Levels of a spiked oscillator, bounded by its classical partition function

In the continuum in three dimensions, H = −∇² + V(r) (ħ = 1, mass ½), with V(r) = r² + 0.1/r⁶. Bound the lowest level E for ℓ = 0, 1, 2, 3, 5, 7 and 9, from integrals of the Boltzmann factor e^(−tV). Errors, in brackets, are relative to the kinetic energy.

Bounds are rounded outwards (lower ones down, upper ones up). Errors come from the printed numbers, unless stated otherwise; those marked "under" are worst cases, rounded up.

Dividing out r^ℓ makes each of these levels a ground state in D = 3 + 2ℓ dimensions. There the classical partition function is Z = cJ/t^(D/2), with J = ∫r^(D−1) e^(−tV) dr and c = 2^(1−D)/Γ(D/2). Golden–Thompson gives e^(−tE) ≤ Z for every t (Symanzik's bound). One can instead bound the kinetic energy by the density's entropy (log-Sobolev), and then use Gibbs' variational principle. That raises the bound to E ≥ (D ln(e/2) − ln Z)/t, which is exact for an oscillator. For comparison, Hardy's inequality gives E ≥ min[V + 0.25(D − 2)²/r²]. From above, ψ = e^(−tV/2) has the energy ⟨V⟩ + 0.25t²⟨V′²⟩, where V′ = 2r − 0.6/r⁷. Integrals are enclosed in interval arithmetic, and errors are measured from the middle of a validated node count's interval.

For ℓ = 0, D = 3, c = 1/(2√π) and 3.915 < E < 3.916, with a kinetic energy near 1.48.
- Hardy's inequality gives the minimum of V + 0.25/r², at r ≈ 0.91, so E ≥ 1.3 (177%).
- Symanzik, at t = 1.5: J ≈ 0.1388 and ln Z ≈ −3.848, so E ≥ 2.56 (92%).
- Log-Sobolev, at t = 1.1: J ≈ 0.2746, so tE is at least about 0.921 + 2.701, and E ≥ 3.29 (42%). Numerically, Gibbs' step causes 29% of the unrounded error.
- The trial state, at t = 0.64: ⟨V⟩ ≈ 2.710 and ⟨V′²⟩ ≈ 17.346, so E ≤ 4.49 (39%).

The log-Sobolev bound in the other sectors:
ℓ | c | t | J | ln Z | lower
1 | 1/(12√π) | 1 | 0.6179 | −3.539 | 5.07 (4.8%)
2 | 1/(120√π) | 1 | 1.6291 | −4.8718 | 7.019 (0.36%)
3 | 1/(1680√π) | 1 | 5.77956 | −6.24459 | 9.0062 (0.024%)
5 | 1/(665280√π) | 1 | 143.77826 | −9.0120560 | 13.001142 (0.00017%)
7 | 1/(518918400√π) | 1.0001 | 7008.629108 | −11.785574705 | 17.00037259 (3.5×10⁻⁶%)
9 | 1/(670442572800√π) | 1 | 566545.6608 | −14.556255873 | 21.00016508 (under 2×10⁻⁶%)

The other two lower bounds, the trial state's upper bound, and the true level with its uncertified kinetic energy:
ℓ | Hardy | Symanzik | trial state | E between | ⟨T⟩
1 | 3.02 (91%) | 3.79 (59%) | 5.42 (9.9%) | 5.184 and 5.185 | 2.38
2 | 5.00 (59%) | 5.18 (54%) | 7.087 (1.6%) | 7.0314 and 7.0315 | 3.46
3 | 7.00 (45%) | 6.63 (53%) | 9.0163 (0.20%) | 9.00727 and 9.00728 | 4.49
5 | 11.00 (31%) | 9.56 (53%) | 13.00131 (0.0024%) | 13.0011528 and 13.0011529 | 6.50
7 | 15.00 (24%) | 12.50 (53%) | 17.0003765 (0.000043%) | 17.00037288 and 17.00037289 | 8.50
9 | 19.0 (19%) | 15.4 (53%) | 21.00016531 (under 3×10⁻⁶%) | 21.0001650 and 21.0001652 | 10.5

Hardy beats Symanzik for ℓ = 3, 5, 7 and 9, but never beats log-Sobolev here.